Freezing one spin at a time: a lower bound for an acyclic C₁₃H₁₅ anion in the Hubbard model

The neutral parent is C₁₃H₁₅, with the SMILES [CH2]C(C(C=C)=CC=C)=C(C=C)C=C. Its 13 carbons, numbered in that order, have one π orbital each, and the 12 bonds are 1–2–3–4–5, 6–7–8, 9–10–11, 12–13, 2–9, 3–6 and 9–12. The Hamiltonian is H = −t Σ hᵢⱼ + U Σ nᵢ↑nᵢ↓, where hᵢⱼ = Σσ (c†ᵢσ cⱼσ + h.c.) hops along a bond. Here t = 1 and U = 6, so energies are in units of t.

We bound E₀, the lowest energy of this finite lattice model with 14 π electrons, from below using only 13×13 matrices.

Bounds are rounded outwards (lower ones down, upper ones up), unless marked “about”. Gaps and percentages come from the printed numbers.

The Hückel levels are ±2.243, ±1.770, ±1.298, ±1 (twice), ±0.388 and 0, so 14 free electrons close a shell below a gap of 0.388. Minimizing the one-body part and the interaction separately gives about −9.40. From above, the best determinant found, which breaks spin symmetry with |n↑ − n↓| up to 0.94, gives 1.162 and a matrix-product state of bond dimension 200 gives E₀ ≤ −0.597, a correlation energy of 1.759.

Every multiplet has a state with seven electrons of each spin. Write H = H↑ + H↓, where H↑ has the up spins' one-body terms and half of the interaction. The down electrons don't move in H↑ (a Falicov–Kimball model), so its minimum is found by freezing them on seven atoms, raising those by 3, and filling the lowest seven levels. H↓ has the same minimum. There are 1,716 patterns, in 1,044 symmetry classes, and all were bounded in interval arithmetic in 0.09 s. These are the lowest eight and the highest two. A bond is cut if just one of its ends holds a frozen electron.

frozen on | equivalent patterns | bonds cut | moving electrons there | energy ≥
{2, 3, 4, 6, 8, 10, 12} | 1 | 9 | 1.54 | −0.9918
{2, 4, 6, 8, 9, 10, 12} | 1 | 9 | 1.53 | −0.9800
{2, 4, 6, 7, 8, 10, 12} | 1 | 10 | 1.57 | −0.9768
{2, 3, 4, 6, 7, 10, 12} | 1 | 8 | 1.51 | −0.9363
{2, 3, 5, 7, 9, 10, 12} | 1 | 8 | 1.52 | −0.9110
{2, 3, 4, 5, 7, 10, 12} | 1 | 9 | 1.55 | −0.9085
{2, 3, 5, 6, 7, 10, 12} | 1 | 9 | 1.55 | −0.8804
{1, 2, 3, 5, 7, 10, 12} | 1 | 10 | 1.57 | −0.8720
{6, 7, 8, 10, 11, 12, 13} | 1 | 3 | 1.38 | 0.6250
{7, 8, 9, 10, 11, 12, 13} | 1 | 2 | 1.36 | 0.6316

With {2, 3, 4, 6, 8, 10, 12} frozen, the filled levels are −1.022, −0.588, −0.349, −0.303 (twice), 0 and 1.573, and the next is 3.066. Before rounding, the filled levels add up to the table's first energy, so E₀ ≥ 2×(−0.9918) = −1.9836. That closes 84% of the distance from −9.40 to the upper bound and leaves 79% of the correlation energy.

Nothing yet makes the frozen and the moving electrons share one density, as the two spins do at Sᶻ = 0 in any multiplet. Adding Σ wᵢ(nᵢ↑ − nᵢ↓) to H↑ and subtracting it from H↓ leaves H unchanged, and keeps the halves mirror images. A moving electron now pays wᵢ and a frozen one −wᵢ. The table gives mean densities per spin and atom for the pattern above, each rounded on its own, and tuned values of w, with w₁ = 0.

equivalent atoms | frozen | moving | trial state | w
1 | 0 | 0.94 | 0.55 | 0
2 | 1 | 0.22 | 0.58 | −0.16
3 | 1 | 0.54 | 0.53 | −0.16
4 | 1 | 0.22 | 0.51 | −0.11
5 | 0 | 0.94 | 0.50 | −0.02
6 | 1 | 0.23 | 0.52 | −0.09
7 | 0 | 0.88 | 0.51 | −0.13
8 | 1 | 0.08 | 0.50 | −0.02
9 | 0 | 0.86 | 0.63 | −0.15
10, 12 | 1 | 0.13 | 0.55 | −0.11
11, 13 | 0 | 0.93 | 0.54 | −0.02

lowest patterns now | bonds cut | filled levels' sum ≥ | Σw over the pattern | energy ≥
{1, 4, 6, 9, 10, 11, 13} | 8 | −1.2322 | −0.5 | −0.7322
{2, 4, 6, 7, 8, 11, 12} | 9 | −1.3703 | −0.64 | −0.7303
{2, 4, 6, 8, 9, 10, 12} | 9 | −1.4799 | −0.75 | −0.7299
{2, 4, 6, 7, 8, 10, 12} | 10 | −1.4598 | −0.73 | −0.7298
{2, 5, 6, 8, 9, 10, 12} | 8 | −1.3890 | −0.66 | −0.7290
{2, 3, 4, 6, 8, 10, 12} | 9 | −1.4863 | −0.76 | −0.7263

So E₀ ≥ 2×(−0.7322) = −1.4644, and the gap shrinks by 37%, to 49% of the correlation energy. For other U and electron numbers N the same steps give:

U | N | a lowest pattern at w = 0 | bonds cut | E₀ ≥ | with tuned w | E₀ ≤ (determinant)
−4 | 14 | {1, 3, 5, 7, 9, 11, 13} | 12 | −36.057 | −35.770 | −33.580
0.5 | 14 | {2, 4, 6, 7, 8, 10, 12} | 10 | −13.733 | −13.602 | −13.494
2 | 14 | {2, 4, 6, 7, 8, 10, 12} | 10 | −9.592 | −9.197 | −7.879
4 | 14 | {2, 4, 6, 7, 8, 10, 12} | 10 | −5.365 | −4.854 | −2.435
8 | 14 | {2, 3, 4, 6, 8, 10, 12} | 9 | 0.896 | 1.408 | 4.002
16 | 14 | {2, 3, 4, 6, 7, 10, 12} | 8 | 10.490 | 10.978 | 13.139
6 | 12 | {1, 5, 7, 9, 11, 13} | 9 | −7.984 | −7.465 | −4.838
6 | 16 | {2, 3, 4, 6, 7, 9, 10, 12} | 5 | 7.512 | 8.498 | 11.566